Spectral gap of wires joined as a pentagonal prism

The wires are AE, AF, BG, CD, CH, EJ, FG, FJ of length 1; AB, BC, DE, DI, GH, HI, IJ of length 2. The Hamiltonian is −d²/dx², with ψ continuous and outgoing slopes that add up to zero at each vertex, so λ₁ = 0. Bound the gap λ₂. Then enclose the next levels.

Bounds are rounded outwards (lower ones down, upper ones up). Percentages and ratios come from the printed bounds.

No single cut disconnects the graph, so rearrangement compares it with a ring of the same length 22: λ₂ ≥ π²/121 ≥ 0.0815.

From above, take ψ linear on each wire, with A = −10, B = −7, C = 6, D = 8, E = −5, F = −8, G = −6, H = 7, I = 11, J = −4.

wire | ℓ | ∫ψ′² | ∫ψ | ∫ψ²
AB | 2 | 9/2 | −17 | 146
AE | 1 | 25 | −15/2 | 175/3
AF | 1 | 4 | −9 | 244/3
BC | 2 | 169/2 | −1 | 86/3
BG | 1 | 1 | −13/2 | 127/3
CD | 1 | 4 | 7 | 148/3
CH | 1 | 1 | 13/2 | 127/3
DE | 2 | 169/2 | 3 | 98/3
DI | 2 | 9/2 | 19 | 182
EJ | 1 | 1 | −9/2 | 61/3
FG | 1 | 4 | −7 | 148/3
FJ | 1 | 16 | −6 | 112/3
GH | 2 | 169/2 | 1 | 86/3
HI | 2 | 8 | 18 | 494/3
IJ | 2 | 225/2 | 7 | 62
all | 22 | 439 | 3 | 3076/3

With its mean removed, λ₂ ≤ 439/(3076/3 − 3²/22) = 28974/67645 ≤ 0.4284.

On all such functions, ∫ψ′² − 0.42∫ψ² has the diagonal (1.94, 1.3, 1.94, 1.3, 1.94, 2.58, 1.94, 1.3, 0.66, 1.94) and the off-diagonals −1.07 for ℓ = 1 and −0.64 for ℓ = 2. Of its pivots 1.94, 1.09, 1.56, 0.568, 0.131, −4.75, 8.80, 1.59, 0.135, 0.350, one is negative, so these functions' gap exceeds 0.42. The rest of a general ψ vanishes at the vertices, adds its energy without a cross term, and costs at least π²/4. By Cauchy–Schwarz, 1/λ₂ ≤ 1/0.42 + 4/π², so λ₂ ≥ 0.3589. Dividing the wires into equal elements, the same two arguments give:

length | nodes | lower | upper | width/upper | time
1 | 17 | 0.387 | 0.404 | 4.2% | 3 ms
1/2 | 39 | 0.3898 | 0.3938 | 1.0% | 4 ms
1/4 | 83 | 0.39038 | 0.39136 | 0.25% | 8 ms
1/8 | 171 | 0.39051 | 0.39076 | 0.064% | 20 ms

On a wire of length ℓ, a solution of energy k² is fixed by its end values, which allows an exact count. The number of levels below k² is Σ⌊kℓ/π⌋ plus the number of negative Gaussian pivots of the vertex matrix with diagonal Σ cot kℓ and off-diagonals −1/sin kℓ.

Here every kℓ is below π, so only the pivots count.

k | pivots, A to J | count
0.62494 | 3.10, 1.69, 2.45, 0.858, −0.075, 35.9, 9.66, 2.47, 0.088, 0.0021 | 1
0.62495 | 3.10, 1.69, 2.45, 0.858, −0.076, 35.8, 9.65, 2.47, 0.088, −0.00044 | 2

The count alone gives 0.390550 ≤ λ₂ ≤ 0.390563, and its lower bound is 4.8 times the first one.

The same count encloses the next levels, here beside Friedlander's lower bound (nπ/44)² and the levels ((n − 1)π/22)² of an interval, which are no bound in general.

n | Friedlander | interval | lower | upper
3 | 0.0458 | 0.0816 | 0.4876 | 0.4877
4 | 0.0815 | 0.184 | 0.7307 | 0.7308
5 | 0.127 | 0.326 | 1.075 | 1.076
6 | 0.183 | 0.510 | 1.439 | 1.440
7 | 0.249 | 0.734 | 1.458 | 1.460
8 | 0.326 | 0.999 | 1.984 | 1.986
9 | 0.412 | 1.31 | 2.521 | 2.523
10 | 0.509 | 1.65 | 2.966 | 2.968
11 | 0.616 | 2.04 | 3.288 | 3.289
12 | 0.734 | 2.47 | 4.181 | 4.182